Rotating before bounding: eight Majorana fermions with six couplings

The γᵢ are Hermitian, with γᵢγⱼ + γⱼγᵢ = 2δᵢⱼ, and act on 16 states, of both fermion parities. A string is a Hermitian product such as iγ₁γ₂, and squares to 1. Enclose the lowest eigenvalue E₀ of
  (a) H = iγ₁γ₆ + γ₁γ₂γ₃γ₇ − 3γ₁γ₂γ₄γ₅ − 2γ₁γ₂γ₅γ₇ − γ₂γ₃γ₄γ₅ − 2γ₃γ₄γ₆γ₈
  (b) H = iγ₁γ₆ + γ₁γ₂γ₃γ₇ − γ₁γ₂γ₄γ₅ + γ₁γ₂γ₅γ₇ + γ₂γ₃γ₄γ₅ − γ₃γ₄γ₆γ₈
  (c) H = −2iγ₁γ₆ + γ₁γ₂γ₃γ₇ − γ₁γ₂γ₄γ₅ − γ₁γ₂γ₅γ₇ + 2γ₂γ₃γ₄γ₅ − 2γ₃γ₄γ₆γ₈

Bounds, including intermediate ones, are rounded outwards (lower ones down, upper ones up). Percentages come from the rounded numbers as printed.

(a) A sum Σ aP of mutually anticommuting strings squares to Σ a², so it is at least −√(Σ a²). Splitting the terms into such groups,
  −3γ₁γ₂γ₄γ₅ + iγ₁γ₆ − 2γ₁γ₂γ₅γ₇ ≥ −√(9 + 1 + 4) = −√14
  γ₁γ₂γ₃γ₇ − 2γ₃γ₄γ₆γ₈ ≥ −√(1 + 4) = −√5
  −γ₂γ₃γ₄γ₅ ≥ −1
and E₀ ≥ −1 − √5 − √14 ≥ −6.9778.

A unitary U = exp(iθG/2) keeps the spectrum but changes this bound, so G and θ can be chosen to improve it. A string P that anticommutes with G becomes U†PU = cP + i·sPG, where c = cos θ and s = sin θ. G = iγ₄γ₇ with c = 0.6, s = 0.8 sends
  γ₁γ₂γ₃γ₇ → 0.6γ₁γ₂γ₃γ₇ + 0.8γ₁γ₂γ₃γ₄, −3γ₁γ₂γ₄γ₅ → −1.8γ₁γ₂γ₄γ₅ − 2.4γ₁γ₂γ₅γ₇, −2γ₁γ₂γ₅γ₇ → −1.2γ₁γ₂γ₅γ₇ + 1.6γ₁γ₂γ₄γ₅, −γ₂γ₃γ₄γ₅ → −0.6γ₂γ₃γ₄γ₅ − 0.8γ₂γ₃γ₅γ₇, −2γ₃γ₄γ₆γ₈ → −1.2γ₃γ₄γ₆γ₈ − 1.6γ₃γ₆γ₇γ₈
and gives H′ = iγ₁γ₆ + 0.6γ₁γ₂γ₃γ₇ + 0.8γ₁γ₂γ₃γ₄ − 0.2γ₁γ₂γ₄γ₅ − 3.6γ₁γ₂γ₅γ₇ − 0.6γ₂γ₃γ₄γ₅ − 0.8γ₂γ₃γ₅γ₇ − 1.2γ₃γ₄γ₆γ₈ − 1.6γ₃γ₆γ₇γ₈.

Grouping again,
  0.8γ₁γ₂γ₃γ₄ − 0.2γ₁γ₂γ₄γ₅ − 0.6γ₂γ₃γ₄γ₅ ≥ −1.02
  iγ₁γ₆ − 3.6γ₁γ₂γ₅γ₇ − 1.6γ₃γ₆γ₇γ₈ ≥ −4.065
  0.6γ₁γ₂γ₃γ₇ − 0.8γ₂γ₃γ₅γ₇ − 1.2γ₃γ₄γ₆γ₈ ≥ −1.563
so E₀ ≥ −6.648.

For an upper bound, use the rotated H and take the uniform mixture with γ₁γ₂γ₃γ₄ = −1, γ₁γ₂γ₅γ₇ = γ₃γ₄γ₆γ₈ = 1. Only products of the fixed strings have nonzero means, so ⟨iγ₁γ₆⟩ = ⟨γ₁γ₂γ₃γ₇⟩ = ⟨γ₁γ₂γ₄γ₅⟩ = ⟨γ₂γ₃γ₄γ₅⟩ = ⟨γ₂γ₃γ₅γ₇⟩ = ⟨γ₃γ₆γ₇γ₈⟩ = 0. This gives ⟨H′⟩ = 0.8·(−1) − 3.6 − 1.2 = −5.6.

Hence −6.648 ≤ E₀ ≤ −5.6, a gap of 19% of the trial energy's depth below the spectrum's mean (at 0). Numerically (uncertified) E₀ ≈ −6.1962, so the upper bound has 57% of the slack.

(b) Grouping the terms,
  −γ₁γ₂γ₄γ₅ + γ₂γ₃γ₄γ₅ ≥ −√(1 + 1) = −√2
  iγ₁γ₆ + γ₁γ₂γ₃γ₇ + γ₁γ₂γ₅γ₇ ≥ −√(1 + 1 + 1) = −√3
  −γ₃γ₄γ₆γ₈ ≥ −1
and E₀ ≥ −1 − √2 − √3 ≥ −4.1463.

G = γ₂γ₅γ₆γ₇ with c = 0.6, s = −0.8 sends
  iγ₁γ₆ → (3i/5)γ₁γ₆ + 0.8γ₁γ₂γ₅γ₇, γ₁γ₂γ₅γ₇ → 0.6γ₁γ₂γ₅γ₇ − (4i/5)γ₁γ₆, −γ₃γ₄γ₆γ₈ → −0.6γ₃γ₄γ₆γ₈ + (4i/5)γ₂γ₃γ₄γ₅γ₇γ₈
and gives H′ = −(i/5)γ₁γ₆ + 1.4γ₁γ₂γ₅γ₇ + γ₁γ₂γ₃γ₇ − γ₁γ₂γ₄γ₅ + γ₂γ₃γ₄γ₅ − 0.6γ₃γ₄γ₆γ₈ + (4i/5)γ₂γ₃γ₄γ₅γ₇γ₈.
G = iγ₁γ₂γ₄γ₆γ₇γ₈ with c = 0.96, s = 0.28 sends
  1.4γ₁γ₂γ₅γ₇ → 1.344γ₁γ₂γ₅γ₇ − 0.392γ₄γ₅γ₆γ₈, γ₁γ₂γ₃γ₇ → 0.96γ₁γ₂γ₃γ₇ + 0.28γ₃γ₄γ₆γ₈, −γ₁γ₂γ₄γ₅ → −0.96γ₁γ₂γ₄γ₅ + 0.28γ₅γ₆γ₇γ₈, −0.6γ₃γ₄γ₆γ₈ → −0.576γ₃γ₄γ₆γ₈ + 0.168γ₁γ₂γ₃γ₇
and gives H″ = −(i/5)γ₁γ₆ + 1.344γ₁γ₂γ₅γ₇ − 0.392γ₄γ₅γ₆γ₈ + 1.128γ₁γ₂γ₃γ₇ − 0.296γ₃γ₄γ₆γ₈ − 0.96γ₁γ₂γ₄γ₅ + 0.28γ₅γ₆γ₇γ₈ + γ₂γ₃γ₄γ₅ + (4i/5)γ₂γ₃γ₄γ₅γ₇γ₈.

Grouping again,
  −0.96γ₁γ₂γ₄γ₅ + γ₂γ₃γ₄γ₅ + 0.28γ₅γ₆γ₇γ₈ ≥ −1.415
  −(i/5)γ₁γ₆ − 0.296γ₃γ₄γ₆γ₈ − 0.392γ₄γ₅γ₆γ₈ ≥ −0.531
  1.128γ₁γ₂γ₃γ₇ + 1.344γ₁γ₂γ₅γ₇ + (4i/5)γ₂γ₃γ₄γ₅γ₇γ₈ ≥ −1.929
so E₀ ≥ −3.875.

For an upper bound, use the original H and start from the uniform mixture with γ₂γ₃γ₄γ₅ = γ₁γ₂γ₅γ₇ = −1, γ₃γ₄γ₆γ₈ = 1. Apply U in turn for
  G = iγ₃γ₅, c₁ = 15/17, s₁ = −8/17
  G = γ₁γ₃γ₄γ₈, c₂ = 15/17, s₂ = −8/17
  G = iγ₁γ₃, c₃ = 24/25, s₃ = −7/25
Only products of the fixed strings have nonzero means in the starting state, so ⟨iγ₁γ₆⟩ = c₁s₂c₃ = −576/1445, ⟨γ₁γ₂γ₃γ₇⟩ = s₁ = −8/17, ⟨γ₁γ₂γ₄γ₅⟩ = −s₃ = 7/25, ⟨γ₁γ₂γ₅γ₇⟩ = −c₁c₂c₃ = −216/289, ⟨γ₂γ₃γ₄γ₅⟩ = −c₃ = −24/25, ⟨γ₃γ₄γ₆γ₈⟩ = c₁c₂c₃ = 216/289. This gives ⟨H⟩ = −576/1445 − 8/17 − 7/25 − 216/289 − 24/25 − 216/289 ≤ −3.6040.

Hence −3.875 ≤ E₀ ≤ −3.6040, a gap of 7.5% of the trial energy's depth below the spectrum's mean (at 0). Numerically E₀ ≈ −3.6458, so the lower bound has 85% of the slack.

(c) Grouping the terms,
  −γ₁γ₂γ₄γ₅ + 2γ₂γ₃γ₄γ₅ ≥ −√(1 + 4) = −√5
  −2iγ₁γ₆ + γ₁γ₂γ₃γ₇ − 2γ₃γ₄γ₆γ₈ ≥ −√(4 + 1 + 4) = −3
  −γ₁γ₂γ₅γ₇ ≥ −1
and E₀ ≥ −4 − √5 ≥ −6.2361.

G = γ₂γ₅γ₆γ₇ with c = 0.96, s = 0.28 sends
  −2iγ₁γ₆ → −(48i/25)γ₁γ₆ + 0.56γ₁γ₂γ₅γ₇, −γ₁γ₂γ₅γ₇ → −0.96γ₁γ₂γ₅γ₇ − (7i/25)γ₁γ₆, −2γ₃γ₄γ₆γ₈ → −1.92γ₃γ₄γ₆γ₈ − (14i/25)γ₂γ₃γ₄γ₅γ₇γ₈
and gives H′ = −(11i/5)γ₁γ₆ − 0.4γ₁γ₂γ₅γ₇ + γ₁γ₂γ₃γ₇ − γ₁γ₂γ₄γ₅ + 2γ₂γ₃γ₄γ₅ − 1.92γ₃γ₄γ₆γ₈ − (14i/25)γ₂γ₃γ₄γ₅γ₇γ₈.

Grouping again,
  −γ₁γ₂γ₄γ₅ + 2γ₂γ₃γ₄γ₅ ≥ −2.237
  −(11i/5)γ₁γ₆ + γ₁γ₂γ₃γ₇ − 1.92γ₃γ₄γ₆γ₈ ≥ −3.087
  −0.4γ₁γ₂γ₅γ₇ − (14i/25)γ₂γ₃γ₄γ₅γ₇γ₈ ≥ −0.689
so E₀ ≥ −6.013.

For an upper bound, use the original H and start from the uniform mixture with γ₂γ₃γ₄γ₅ = −1, γ₁γ₂γ₅γ₇ = γ₃γ₄γ₆γ₈ = 1. Apply U in turn for
  G = γ₁γ₃γ₄γ₈, c₁ = 4/5, s₁ = 3/5
  G = iγ₃γ₅, c₂ = 24/25, s₂ = 7/25
  G = iγ₁γ₃, c₃ = 40/41, s₃ = −9/41
Then ⟨iγ₁γ₆⟩ = s₁c₃ = 24/41, ⟨γ₁γ₂γ₃γ₇⟩ = −c₁s₂ = −28/125, ⟨γ₁γ₂γ₄γ₅⟩ = −s₃ = 9/41, ⟨γ₁γ₂γ₅γ₇⟩ = ⟨γ₃γ₄γ₆γ₈⟩ = c₁c₂c₃ = 768/1025, ⟨γ₂γ₃γ₄γ₅⟩ = −c₃ = −40/41. This gives ⟨H⟩ = −2·(24/41) − 28/125 − 9/41 − 768/1025 + 2·(−40/41) − 2·(768/1025) ≤ −5.8132.

Hence −6.013 ≤ E₀ ≤ −5.8132, a gap of 3.4% of the trial energy's depth below the spectrum's mean (at 0). Numerically E₀ ≈ −5.8395, so the lower bound has 87% of the slack.